Ground state of 3 logarithmic charges on the half-line x > −1 beside 2 fixed charges

3 classical unit charges move on the half-line x > −1, with the pair energy −ln|x − x′|. Each also has the energy U(x) = (1/2)x − 5 ln|x + 1| − (3/2) ln|x|, from a uniform field, a charge 5 fixed at −1 and a charge 3/2 fixed at 0. Find the lowest energy E₀, and how many charges lie on each side of 0.

Bounds, including the cost of any other n, are rounded outwards (lower ones down, upper ones up). Gaps come from the printed bounds.

With the order fixed, and the number n of charges left of 0, every term is convex, so the energy lies above its tangent plane and a stationary point is that sector's minimum. Following Stieltjes, let y = Π(x − x_i). The force on x_i from the other mobile charges is y″/(2y′), and must equal U′ = 1/2 − 5/(x + 1) − (3/2)/x. So (x² + x)y″ + (−x² + 12x + 3)y′ vanishes at all 3 zeros of y, and is a multiple of y. The leading power fixes the factor as −3x + λ, with λ still free.

Moving −3xy to the left leaves a tridiagonal eigenvalue problem for λ:
1 ↦ 3x
x ↦ 2x² + 12x + 3
x² ↦ x³ + 26x² + 8x
x³ ↦ 42x³ + 15x²
The leading minors of λ minus this matrix, by the three-term recursion, are
λ
λ² − 12λ − 9
λ³ − 38λ² + 287λ + 234
λ⁴ − 80λ³ + 1868λ² − 11640λ − 9693

The last has 4 real roots. Each gives a y with a different n, as isolating its zeros in interval arithmetic shows, so every sector is covered. Σx and E use the unrounded zeros.
λ | Σx | zeros | n | E, at least
−0.742 | 42.742 | 7.905, 13.573, 21.264 | 0 | −36.438740
11.622 | 30.378 | −0.249, 11.315, 19.312 | 1 | −24.4848
26.205 | 15.795 | −0.403, −0.158, 16.357 | 2 | −7.2108
42.915 | −0.915 | −0.515, −0.288, −0.113 | 3 | 15.7281
Each sector attains its E, so −36.438740 ≤ E₀ ≤ −36.438739, with n = 0. Any other n costs at least 11 more. For n = 0, y ≈ x³ − 42.74x² + 564.0x − 2281.

Cluster bounds, for comparison. Averaging over all subsets of m charges, E is 6/(m(m − 1)) times the mean energy of a subset in the weaker field tU, with t = (m − 1)/2. The same equation gives a subset's minimum. The last column is the gap per pair, relative to the unit coupling.
m | t | best positions | minimum | factor | lower bound | gap
2 | 1/2 | 8.772, 19.722 | −12.41161 | 3 | −37.235 | 27%